Delsarte–Yudin and Cohn–Woo three-point bounds for 23 axes on ℝP⁴ with the logarithmic repulsion −ln r

N = 23 undirected axes in ℝ⁵ act as classical particles. Two at an angle θ have the distance r = sin θ. The energy E sums −ln r over all 253 pairs, and E₀ is its minimum.

Bounds are rounded outwards (lower ones down, upper ones up). The percentages that pairs and triples leave or close come from the printed bounds.

With t = cos²θ, a pair has f(t) = −½ ln(1 − t). The zonal polynomials of ℝP⁴ are P₁ = (5t − 1)/4, P₂ = (21t² − 14t + 1)/8, P₃ = (429t³ − 495t² + 135t − 5)/64, P₄ = (2431t⁴ − 4004t³ + 2002t² − 308t + 7)/128, … By the addition theorem, each structure factor S_k = 1 + (2/23) Σ_pairs P_k(t) is a sum of squares. For h = Σ c_k P_k,
E = 264.5 c₀ − 11.5 h(1) + Σ_pairs (f − h) + 11.5 Σ_(k≥1) c_k S_k,
so E₀ ≥ 264.5 c₀ − 11.5 h(1) if h ≤ f and c₁, c₂, … ≥ 0.

Where should h touch f? The uniform moments are ⟨t^j⟩ = 1/5, 3/35, 1/21, … If S₁ to S_m vanished, a particle's 22 partners would have Σ t^j = 23⟨t^j⟩ − 1 = 18/5, 34/35, 2/21, … up to j = m. Rule m, the Gauss or Radau quadrature for these sums, puts w partners at each root t of a polynomial. As f's derivatives are nonnegative, its Hermite interpolant there is an h ≤ f. Each has c_k ≥ 0, and proves E₀ ≥ 11.5 Σ w f. The last column is the rule's own 1 + Σ w P_(m+1)(t), which no real configuration can make negative. All entries are calculated from the unrounded t and w.
m | polynomial | t (w) | f(t) | lower bound | S_(m+1)
1 | 55t − 9 | 0.164 (22) | 0.08935 | 22.60 | −1.0
2 | t(63t − 17) | 0 (8.66), 0.270 (13.34) | 0, 0.1572 | 24.125 | 1.1
At m = 3, 42t² + 7t − 3 has a root outside (0, 1). Rule 2 has S₄ = 1.9, S₅ = −0.048, S₆ = 1.5, S₇ = 1.0, S₈ = 0.82. Imposing S_k ≥ 0 up to k = 14 gives 24.129.

For an explicit h of degree 2, round the nodes to 0, 0.3, 0.3 (doubled where h is tangent). Calculated unrounded and shown to 5 decimals, f's divided differences are
order 0: 0, 0.17834, 0.17834
order 1: 0.59446, 0.71429
order 2: 0.39942
h = 0.59446t + 0.39942t(t − 0.3)
= 0.47463t + 0.39942t²
= 0.12916 + 0.59273 P₁ + 0.15216 P₂.
Here f − h = t(t − 0.3)² f⁽³⁾(ξ)/6 ≥ 0, h(1) = 0.8741 and E₀ ≥ 24.11.

Could real particles follow rule 2? Call its shells A, B. The polynomials ℓ_a = Σ ℓ_ak P_k that are 1 on shell a and 0 on the others are 0.2588 − 2.9647 P₁, 0.7412 + 2.9647 P₁. Sums of their products would be uniform averages, so a pair in shell c, at t, would carry 23 Σ ℓ_ak ℓ_bk P_k(t)/n_k − ℓ_a(1)δ_bc − ℓ_b(1)δ_ac triangles with the other sides a and b, where n_k = 1, 14 counts harmonics. The table uses the unrounded t and ℓ.
ab on c | Gram determinant (best signs) | count
AA on A | 1 | 3.343
AB on A | 0.73 | 4.316
BB on A | 0.46 | 9.025
AA on B | 0.73 | 2.801
AB on B | 0.46 | 5.857
BB on B | 0.471 | 6.484
The counts aren't all integers.

For three distinct particles x, y, z let u = x·y, v = x·z, p = y·z − uv and q = (1 − u²)(1 − v²). The zonal polynomials of the azimuths about x become Q₀ = 1, Q₁ = p, Q₂ = (4p² − q)/3, Q₃ = 2p³ − pq, Q₄ = (16p⁴ − 12p²q + q²)/5, Q₅ = (16p⁵ − 16p³q + 3pq²)/3, … Averaged over triples, for i, j of the parity of k, M_k[i, j] = 21⟨u^i v^j Q_k⟩ + ⟨u^(i+j) (1 − u²)^k⟩ is positive semidefinite, by the same addition theorem, and the Gram determinant requires q ≥ p². A semidefinite program adds this up to total degree D, and interval arithmetic verifies its bound.
D | moments | nearest shells t (w) with w > 0.06, uncertified | lower bound | seconds
8 | 14 | 0.002 (8.8), 0.27 (13.2) | no gain | 0.2
12 | 33 | 0 (8.1), 0.09 (1.2), 0.27 (12.5), 0.37 (0.2) | 24.1414 | 0.3
16 | 63 | 0 (6.8), 0.04 (2.4), 0.19 (1.3), 0.28 (11.5) | 24.1525 | 0.8
20 | 107 | 0.0002 (7.6), 0.06 (1), 0.16 (2.1), 0.28 (11), 0.37 (0.4) | 24.1569 | 4.1
24 | 168 | 0.003 (8.2), 0.15 (2.2), 0.28 (11.5) | 24.1570 | 41

The best of 1000 numerical descents has, numerically, 7 kinds of site, with t from 0.0005 to 0.400. Its verified energy gives 24.1570 ≤ E₀ ≤ 24.2309. Random positions average 35.47, so the correlation energy (the amount that the upper bound saves) is 11.24. Pairs alone leave 0.91% of the correlation energy. Triples close 0% of that at D = 8, 12.2% at D = 12, 23.1% at D = 16, 27.4% at D = 20 and 27.5% at D = 24, leaving 0.66%.

At D = 16 the gain over pairs (uncertified) falls to 88% without q ≥ p², 34% without M₁, 2% without M₂, 43% without M₃, 84% without M₄ and 67% without M₅. It stays above 95% without M₀. These tests don't cover the other constraints. At D = 24, S₁ to S₆ are 0, 0.00075, 1.2, 1.7, 0.15, 1.4 in the relaxed optimum (where 0 means under 10⁻⁴) and 0.00012, 0.0032, 1.3, 1.4, 0.56, 1.1 in the trial. On the trial, the certificate's slack comes from M₅ (40%), penalized triangles (31%), M₇ (10%), M₃ (7%), M₂ (6%) and smaller terms (6%). No pair's slack can exceed the gap, so interval bounds on it show that a ground state has every r ≥ 0.15.